A sum of squares for six Pauli strings on two qubits

Each site has a spin ½ with Pauli matrices X, Y, Z, and a string is a product of these. Enclose the lowest eigenvalue E₀ of
  (a) H = X₁ − X₁X₂ − Z₁X₂ − Z₁Z₂ − Y₁Z₂ + Z₁Y₂
  (b) H = 2X₁ − 3X₁X₂ + Z₁X₂ + Z₁Z₂ − 2Y₁Z₂ − 2Z₁Y₂
  (c) H = X₁ + X₁X₂ − 2Z₁X₂ + Z₁Z₂ − Y₁Z₂ + 3Z₁Y₂
  (d) H = 3X₁ − 4X₁X₂ − 2Z₁X₂ − 2Z₁Z₂ − 4Y₁Z₂ + 3Z₁Y₂

Bounds are rounded outwards (lower ones down, upper ones up). Unless stated otherwise, percentages come from the rounded numbers as printed.

(a) Giving each term its own lowest eigenvalue, E₀ ≥ −6. The aim is to write the energy as a constant plus squares A†A, whose means cannot be negative. In A†A, two strings with real coefficients leave a cross term only if they commute, and a relative factor i reverses that. Take
  A₁ = 5X₁X₂ + 3X₂ + 3iY₁ + 3Y₁Y₂
    A₁†A₁ = 52 + 30X₁ − 30Z₁X₂ − 30Z₁Z₂
  A₂ = 1 − X₁X₂ − Y₁Z₂ + Z₁Y₂
    A₂² = 4 − 4X₁X₂ − 4Y₁Z₂ + 4Z₁Y₂
Let W = 2A₁†A₁ + 15A₂², and compare it with the energy term by term:
operator | coefficient in W | in 60H
X₁ | 2·30 = 60 | 60
X₁X₂ | 15·(−4) = −60 | −60
Z₁X₂ | 2·(−30) = −60 | −60
Z₁Z₂ | 2·(−30) = −60 | −60
Y₁Z₂ | 15·(−4) = −60 | −60
Z₁Y₂ | 15·4 = 60 | 60
1 | 2·52 + 15·4 = 164 | 0
So 60H = W − 164. As ⟨W⟩ ≥ 0, E₀ ≥ −41/15 ≥ −2.7334.

For an upper bound, take the state (unnormalized, with Z = 1 on ↑):
  (4 + 3i)|↑↑⟩ + (−1 + i)|↑↓⟩ + (−4 − i)|↓↑⟩ + 6|↓↓⟩ on sites 1 and 2, with ⟨X₁⟩ = −5/8, ⟨X₁X₂⟩ = 27/40, ⟨Y₁Z₂⟩ = 7/20, ⟨Z₁X₂⟩ = 23/40, ⟨Z₁Y₂⟩ = 1/40, ⟨Z₁Z₂⟩ = 21/40
This gives ⟨H⟩ = −5/8 − 27/40 − 23/40 − 21/40 − 7/20 + 1/40 = −2.725.

Hence −2.7334 ≤ E₀ ≤ −2.725, a gap of 0.31% of the trial energy's depth below the spectrum's mean (at 0). Numerically (uncertified) E₀ ≈ −2.73205, so the upper bound has 84% of the slack. Of the unrounded lower bound's slack in the ground state, in shares rounded to add up, the squares in turn hold 100%, 0%.

(b) Term by term, E₀ ≥ −11. Take
  A₁ = Z₂ − 6iY₁Z₂ + 6iZ₁Y₂
    A₁†A₁ = 73 + 12Z₁X₂ − 72X₁X₂
  A₂ = 8Z₂ − 9Y₁ + 4iZ₁ − 2iX₁Z₂
    A₂†A₂ = 165 − 144Y₁Z₂ + 36Z₁Z₂ + 72X₁
  A₃ = 2X₁ − 4Z₁X₂ − 9iY₁X₂ − 8iX₁Z₂ − 2iX₁Y₂
    A₃†A₃ = 169 + 36Z₁X₂ + 72X₁ − 144Z₁Y₂ + 36Z₁Z₂
Let W = 3A₁†A₁ + A₂†A₂ + A₃†A₃:
operator | in W | in 72H
X₁ | 72 + 72 = 144 | 144
X₁X₂ | 3·(−72) = −216 | −216
Z₁X₂ | 3·12 + 36 = 72 | 72
Z₁Z₂ | 36 + 36 = 72 | 72
Y₁Z₂ | −144 | −144
Z₁Y₂ | −144 | −144
1 | 3·73 + 165 + 169 = 553 | 0
So 72H = W − 553. Thus E₀ ≥ −553/72 ≥ −7.6806.

For an upper bound, take the state:
  (3 + 4i)|↑↑⟩ − 6|↑↓⟩ + (−6 + i)|↓↑⟩ + (2 + 4i)|↓↓⟩ on sites 1 and 2, with ⟨X₁⟩ = −26/59, ⟨X₁X₂⟩ = 58/59, ⟨Y₁Z₂⟩ = 51/59, ⟨Z₁X₂⟩ = −10/59, ⟨Z₁Y₂⟩ = 50/59, ⟨Z₁Z₂⟩ = −14/59
This gives ⟨H⟩ = 2·(−26/59) − 3·(58/59) − 10/59 − 14/59 − 2·(51/59) − 2·(50/59) = −452/59 ≤ −7.6610.

Hence −7.6806 ≤ E₀ ≤ −7.6610, a gap of 0.26% of the trial energy's depth below the spectrum's mean (at 0). Numerically E₀ ≈ −7.6706, so the lower bound has 51% of the slack. The squares hold 24%, 38%, 38%.

(c) Term by term, E₀ ≥ −9. Take
  A₁ = X₁X₂ + 4iZ₂ − 4X₁Y₂
    A₁†A₁ = 33 + 8X₁Y₂ + 32X₁X₂
  A₂ = 3X₁ − Z₁Y₂ − X₂ + iX₁X₂ + 2iX₁Z₂ − 5iY₁Y₂
    A₂†A₂ = 41 − 6X₁X₂ + 30Z₁Y₂ + 10Z₁Z₂ − 10Y₁Z₂ + 10X₁ − 4X₁Y₂ − 20Z₁X₂
Let W = A₁†A₁ + 2A₂†A₂:
operator | in W | in 20H
X₁ | 2·10 = 20 | 20
X₁X₂ | 32 + 2·(−6) = 20 | 20
Z₁X₂ | 2·(−20) = −40 | −40
Z₁Z₂ | 2·10 = 20 | 20
Y₁Z₂ | 2·(−10) = −20 | −20
Z₁Y₂ | 2·30 = 60 | 60
X₁Y₂ | 8 + 2·(−4) = 0 | 0
1 | 33 + 2·41 = 115 | 0
So 20H = W − 115. Thus E₀ ≥ −23/4 = −5.75.

For an upper bound, take the state:
  (4 + 4i)|↑↑⟩ + 7|↑↓⟩ + (−6 + 3i)|↓↑⟩ + (−1 − 5i)|↓↓⟩ on sites 1 and 2, with ⟨X₁⟩ = −1/4, ⟨X₁X₂⟩ = −33/38, ⟨Y₁Z₂⟩ = 71/76, ⟨Z₁X₂⟩ = 37/76, ⟨Z₁Y₂⟩ = −61/76, ⟨Z₁Z₂⟩ = −9/38
This gives ⟨H⟩ = −1/4 − 33/38 − 2·(37/76) − 9/38 − 71/76 + 3·(−61/76) = −431/76 ≤ −5.6710.

Hence −5.75 ≤ E₀ ≤ −5.6710, a gap of 1.4% of the trial energy's depth below the spectrum's mean (at 0). Numerically E₀ ≈ −5.6904, so the lower bound has 75% of the slack. The squares hold 61%, 39%.

(d) Term by term, E₀ ≥ −18. Take
  A₁ = 1 − X₁X₂ − Y₁Z₂ + Z₁Y₂
    A₁² = 4 − 4X₁X₂ − 4Y₁Z₂ + 4Z₁Y₂
  A₂ = 2X₁ + 3Z₁Z₂ − iX₁X₂ + 4iY₁Z₂ + 2iX₁Y₂
    A₂†A₂ = 34 − 16Z₁Z₂ + 24X₁ − 8Z₁Y₂ − 16Z₁X₂
Let W = 8A₁² + A₂†A₂:
operator | in W | in 8H
X₁ | 24 | 24
X₁X₂ | 8·(−4) = −32 | −32
Z₁X₂ | −16 | −16
Z₁Z₂ | −16 | −16
Y₁Z₂ | 8·(−4) = −32 | −32
Z₁Y₂ | 8·4 − 8 = 24 | 24
1 | 8·4 + 34 = 66 | 0
So 8H = W − 66. Thus E₀ ≥ −33/4 = −8.25.

For an upper bound, take the state:
  (2 + i)|↑↑⟩ + (−1 + i)|↑↓⟩ − 2|↓↑⟩ + 3|↓↓⟩ on sites 1 and 2, with ⟨X₁⟩ = −7/10, ⟨X₁X₂⟩ = 4/5, ⟨Y₁Z₂⟩ = ⟨Z₁X₂⟩ = 1/2, ⟨Z₁Y₂⟩ = 3/10, ⟨Z₁Z₂⟩ = 2/5
This gives ⟨H⟩ = 3·(−7/10) − 4·(4/5) − 2·(1/2) − 2·(2/5) − 4·(1/2) + 3·(3/10) = −41/5 = −8.2.

Hence −8.25 ≤ E₀ ≤ −8.2, a gap of 0.61% of the trial energy's depth below the spectrum's mean (at 0). Numerically E₀ ≈ −8.2426, so the upper bound has 85% of the slack. The squares hold 0%, 100%.